A particle in a wavy disc with the harmonics 1, 5 and 6

A hard wall follows (ρ cos t, ρ sin t), with ρ = 1 + 0.15 cos t − 0.05 cos 5t + 0.02 cos 6t. Bound the lowest eigenvalue λ of the continuum −∇² inside.

Bounds, including those on the sums u and v, are rounded outwards (lower ones down, upper ones up). Percentages come from the printed bounds.

The area is 1.0127π, so Faber–Krahn gives λ ≥ 5.710. In polar coordinates, these two sums solve −∇²ψ = k²ψ exactly, for k = 2.37 and 2.45:

u = J₀(2.37r) + 0.36 J₁(2.37r) cos θ + 0.03 J₂(2.37r) cos 2θ + 0.01 J₃(2.37r) cos 3θ + 0.11 J₄(2.37r) cos 4θ − 4.3 J₅(2.37r) cos 5θ + 11 J₆(2.37r) cos 6θ
v = J₀(2.45r) + 0.41 J₁(2.45r) cos θ + 0.02 J₂(2.45r) cos 2θ − 0.05 J₃(2.45r) cos 3θ + 0.49 J₄(2.45r) cos 4θ − 4.4 J₅(2.45r) cos 5θ + 9.3 J₆(2.45r) cos 6θ

Along the part of the wall that symmetry doesn't repeat, with each term rounded to three decimals and left out if that gives zero:

t | r | u on the wall | v on the wall
0° | 1.120 | −0.122 + 0.164 + 0.014 + 0.002 + 0.010 − 0.109 + 0.065 = 0.024 | −0.162 + 0.175 + 0.009 − 0.013 + 0.049 − 0.129 + 0.066 = −0.005
15° | 1.132 | −0.135 + 0.155 + 0.012 + 0.002 + 0.005 − 0.030 = 0.009 | −0.174 + 0.166 + 0.008 − 0.009 + 0.025 − 0.035 = −0.019
30° | 1.153 | −0.157 + 0.134 + 0.007 − 0.005 + 0.108 − 0.076 = 0.011 | −0.195 + 0.142 + 0.005 − 0.027 + 0.127 − 0.077 = −0.025
45° | 1.141 | −0.145 + 0.112 − 0.002 − 0.011 + 0.084 = 0.038 | −0.184 + 0.119 + 0.010 − 0.052 + 0.099 = −0.008
60° | 1.070 | −0.066 + 0.088 − 0.007 − 0.002 − 0.004 − 0.045 + 0.050 = 0.014 | −0.107 + 0.095 − 0.005 + 0.012 − 0.021 − 0.053 + 0.051 = −0.028
75° | 0.991 | 0.030 + 0.049 − 0.011 − 0.001 + 0.003 − 0.061 = 0.009 | −0.011 + 0.055 − 0.008 + 0.007 + 0.016 − 0.073 = −0.014
90° | 0.980 | 0.043 − 0.013 + 0.006 − 0.031 = 0.005 | 0.002 − 0.009 + 0.032 − 0.031 = −0.006
105° | 1.009 | 0.006 − 0.049 − 0.011 + 0.001 + 0.003 + 0.067 = 0.017 | −0.035 − 0.053 − 0.008 − 0.007 + 0.017 + 0.079 = −0.007
120° | 0.970 | 0.056 − 0.097 − 0.006 + 0.002 − 0.003 + 0.029 + 0.029 = 0.010 | 0.015 − 0.108 − 0.004 − 0.010 − 0.015 + 0.034 + 0.030 = −0.058
135° | 0.859 | 0.204 − 0.146 + 0.001 − 0.004 − 0.023 = 0.032 | 0.165 − 0.165 − 0.005 − 0.020 − 0.028 = −0.053
150° | 0.807 | 0.275 − 0.181 + 0.005 − 0.002 − 0.021 − 0.010 = 0.066 | 0.237 − 0.205 + 0.003 − 0.008 − 0.025 − 0.010 = −0.008
165° | 0.868 | 0.191 − 0.199 + 0.009 − 0.001 + 0.002 + 0.009 = 0.011 | 0.151 − 0.224 + 0.007 + 0.005 + 0.010 + 0.011 = −0.040
180° | 0.920 | 0.121 − 0.201 + 0.012 − 0.002 + 0.005 + 0.045 + 0.022 = 0.002 | 0.081 − 0.225 + 0.008 + 0.009 + 0.025 + 0.054 + 0.022 = −0.026

A fine grid with a bound on the second derivative proves u ≥ 0.0010 and v ≤ −0.0044 on the whole wall. As v(0) = 1, a nodal domain of v lies inside, so λ ≤ 2.45² = 6.0025. If u were negative somewhere inside, that nodal domain would have the level 2.37², and so by Faber–Krahn an area of at least 1.029π. The area 1.0127π is too small. So u is positive, and by Barta λ ≥ 2.37² = 5.6169, which falls short of the first bound. Linear programs for the coefficients, which must leave a margin for the gaps in the grid, give:

highest order | lower | upper | gap/upper | time
0 | 4.33 | 8.90 | 51% | 0.2 s
1 | 5.17 | 6.43 | 20% | 0.3 s
2 | 5.18 | 6.34 | 18% | 0.3 s
4 | 5.29 | 6.17 | 14% | 0.4 s
7 | 5.72 | 5.88 | 2.7% | 0.5 s
11 | 5.73 | 5.87 | 2.4% | 0.8 s
17 | 5.783 | 5.820 | 0.64% | 1.7 s

The best lower bound, 5.783, beats Faber–Krahn by 1.3%.